Lattice gas on the rock-salt lattice, with V₁, V₂, ε_A and ε_B

The infinite rock-salt lattice consists of the integer points (x, y, z), of type A where x + y + z is even and B where it is odd, with metric R² = x² + y² + z². Each site has an occupation n = 0 or 1, and H = Σ V nᵢnⱼ, counting each pair once, with couplings labelled by symmetry class. A particle also costs ε_A on type A and ε_B on type B.

class | R² | example | pairs per site
1 | 1 | (0,0,0) to (1,0,0), A–B | 3
2 | 2 | (0,0,0) to (1,1,0), A–A | 3

Bound the least energy per site E₀ at each density θ from 0 to 1, for (V₁, V₂, ε_A, ε_B) = (20, 14, 13, 0), (10, 5, 0, 8) and (−12, 9, 2, 0).

With spatial averages θ = ⟨n⟩ and P = ⟨nᵢnⱼ⟩, the energy per site is E = 3V₁P₁ + 3V₂P₂ + (1/2)ε_A θ_A + (1/2)ε_B θ_B. An inequality that holds in every state of a small cluster can be averaged over all the cluster's symmetry images. That makes it a linear constraint on these moments in any configuration, periodic or not. Below, a, b, c, … are the values on a cluster's sites, in order, and brackets give the classes of their pairs. Coexisting domains of two structures attain the chord between their points (θ, E). Kanamori's method proves a chord to be E₀ by writing E minus the chord as a sum of nonnegative terms. Overall θ = (θ_A + θ_B)/2.

For (20, 14, 13, 0), E = (13/2)θ_A + 60P₁ + 42P₂. A search of periodic cells suggests these structures, with moments (θ_A, θ_B, P₁, P₂):
I: the empty lattice; (0, 0, 0, 0); θ = 0, E = 0
II: vacancies on type A and particles on type B; (0, 1, 0, 0); θ = 1/2, E = 0
III: vacancies only at (0,0,0), (1,1,0), (1,0,1), with periods (2,0,0), (0,2,0), (0,0,2) (8-site cell, space group Pm-3m); (1/4, 1, 1/4, 0); θ = 5/8, E = 133/8
IV: vacancies only at (0,0,0), with periods (1,0,1), (1,0,−1), (0,2,0) (4-site cell, space group P4/mmm); (1/2, 1, 1/2, 1/6); θ = 3/4, E = 161/4
V: vacancies only at (0,0,0), with periods (2,0,0), (0,2,0), (0,0,2) (8-site cell, space group Pm-3m); (3/4, 1, 3/4, 1/2); θ = 7/8, E = 567/8
VI: the full lattice; (1, 1, 1, 1); θ = 1, E = 217/2

Chord I–II is exact, as E = (13/2)θ_A + 60P₁ + 42P₂ ≥ 0.
On the pair a (0,0,0), b (1,0,0) [types AB; in class 1], L₁ = ⟨(1−a)(1−b)⟩ = 1 − θ_A − θ_B + P₁ ≥ 0.
Chord II–III is exact, as E − (133θ − 133/2) = 60L₁ + (13/2)(1 − θ_B) + 42P₂ ≥ 0.
On the regular tetrahedron a (0,0,0), b (1,1,0), c (1,0,1), d (0,1,1) [types AAAA; all pairs in class 2], the integer N = a+b+c+d has ⟨N⟩ = 4θ_A and ⟨N²⟩ = 4θ_A + 12P₂, so (N−1)(N−2) ≥ 0 gives L₂ = 1 − 4θ_A + 6P₂ ≥ 0.
Chord III–IV is exact, as E − (189θ − 203/2) = 60L₁ + 7L₂ + (69/2)(1 − θ_B) ≥ 0.
On the sites of L₂, N = a+b+c+d has ⟨N⟩ = 4θ_A and ⟨N²⟩ = 4θ_A + 12P₂, so (N−2)(N−3) ≥ 0 gives L₃ = 3 − 8θ_A + 6P₂ ≥ 0.
Chord IV–V is exact, as E − (245θ − 287/2) = 60L₁ + 7L₃ + (125/2)(1 − θ_B) ≥ 0.
On (0,0,0), (1,1,0) [types AA; in class 2], L₄ = ⟨(1−a)(1−b)⟩ = 1 − 2θ_A + P₂ ≥ 0.
Chord V–VI is exact, as E − (301θ − 385/2) = 60L₁ + 42L₄ + (181/2)(1 − θ_B) ≥ 0.

So at chemical potential μ the ground state has θ = 1/2 for 0 < μ < 133, θ = 5/8 for 133 < μ < 189, θ = 3/4 for 189 < μ < 245 and θ = 7/8 for 245 < μ < 301. A linear program at fixed θ also bounds E₀, starting from the range that the one-site moments leave each term alone (Fréchet's inequalities). The table gives its bound at the θ of II, III, IV and V as larger clusters are admitted, and the worst gap there, relative to the 115/4 by which II beats a random arrangement with the same θ, which has E = 115/4.

θ | 1/2 | 5/8 | 3/4 | 7/8 | gap
each term alone (Fréchet) | 0 | 133/8 | 133/4 | 567/8 | 24%
plus L on ≤ 4 sites | 0 | 133/8 | 161/4 | 567/8 | 0

For (10, 5, 0, 8), E = 4θ_B + 30P₁ + 15P₂. The candidates are:
I: θ = 0, E = 0
VII: particles only at (0,0,0), with periods (2,0,0), (0,2,0), (0,0,2) (8-site cell, space group Pm-3m); (1/4, 0, 0, 0); θ = 1/8, E = 0
VIII: particles only at (0,0,0), (1,1,1), with periods (2,0,0), (0,2,0), (0,0,2) (8-site cell, space group Pm-3m); (1/4, 1/4, 0, 0); θ = 1/4, E = 1
II: θ = 1/2, E = 4
III: θ = 5/8, E = 23/2
IV: θ = 3/4, E = 43/2
V: θ = 7/8, E = 34
VI: θ = 1, E = 49

Chord I–VII is exact, as E = 4θ_B + 30P₁ + 15P₂ ≥ 0.
Chord VII–VIII is exact, as E − (8θ − 1) = L₂ + 30P₁ + 9P₂ ≥ 0.
On the tetrahedron a (0,0,0), b (1,0,0), c (1,1,0), d (1,0,1) [types ABAA; ab, bc, bd in class 1; ac, ad, cd in 2], N = a+b+c+d has ⟨N⟩ = 3θ_A + θ_B and ⟨N²⟩ = 3θ_A + θ_B + 6P₁ + 6P₂, so (N−1)(N−2) ≥ 0 gives L₅ = 1 − 3θ_A − θ_B + 3P₁ + 3P₂ ≥ 0.
Chord VIII–II is exact, as E − (12θ − 2) = 2L₅ + 24P₁ + 9P₂ ≥ 0.
Chord II–III is exact, as E − (60θ − 26) = 24L₁ + 2L₅ + 9P₂ ≥ 0.
Chord III–IV is exact, as E − (80θ − 77/2) = 30L₁ + (5/2)L₂ + 6(1 − θ_B) ≥ 0.
Chord IV–V is exact, as E − (100θ − 107/2) = 30L₁ + (5/2)L₃ + 16(1 − θ_B) ≥ 0.
Chord V–VI is exact, as E − (120θ − 71) = 30L₁ + 15L₄ + 26(1 − θ_B) ≥ 0.
So θ = 1/8 for 0 < μ < 8, θ = 1/4 for 8 < μ < 12, θ = 1/2 for 12 < μ < 60, θ = 5/8 for 60 < μ < 80, θ = 3/4 for 80 < μ < 100 and θ = 7/8 for 100 < μ < 120. At θ = 1/2 the linear program's bound, with Fréchet's inequalities always kept, drops from 4 to 3 without L₅. No other single L matters there.

For (−12, 9, 2, 0), E = θ_A − 36P₁ + 27P₂. The candidates are:
I: θ = 0, E = 0
IX: particles only at (0,0,0), (1,0,0), (0,1,0), (0,0,1), with periods (2,0,0), (0,2,0), (0,0,2) (8-site cell, space group Pm-3m); (1/4, 3/4, 1/4, 0); θ = 1/2, E = −35/4
IV: θ = 3/4, E = −13
V: θ = 7/8, E = −51/4
VI: θ = 1, E = −8

On the sites of L₁, L₆ = ⟨a(1−b)⟩ = θ_A − P₁ ≥ 0.
On the sites of L₅, N = a−b+c+d has ⟨N⟩ = 3θ_A − θ_B and ⟨N²⟩ = 3θ_A + θ_B − 6P₁ + 6P₂, so N(N−1) ≥ 0 gives L₇ = θ_B − 3P₁ + 3P₂ ≥ 0.
Chord I–IX is exact, as E + (35/2)θ = (39/4)L₆ + (35/4)L₇ + (3/4)P₂ ≥ 0.
Chord IX–IV is exact, as E − (−17θ − 1/4) = (1/4)L₂ + (21/2)L₆ + (17/2)L₇ ≥ 0.
Chord IV–V is exact, as E − (2θ − 29/2) = (9/2)L₃ + 36L₆ + (1 − θ_B) ≥ 0.
Chord V–VI is exact, as E − (38θ − 46) = 27L₄ + 36L₆ + 19(1 − θ_B) ≥ 0.
So θ = 1/2 for −35/2 < μ < −17, θ = 3/4 for −17 < μ < 2 and θ = 7/8 for 2 < μ < 38.

The searches whose results were kept took 0.4 s.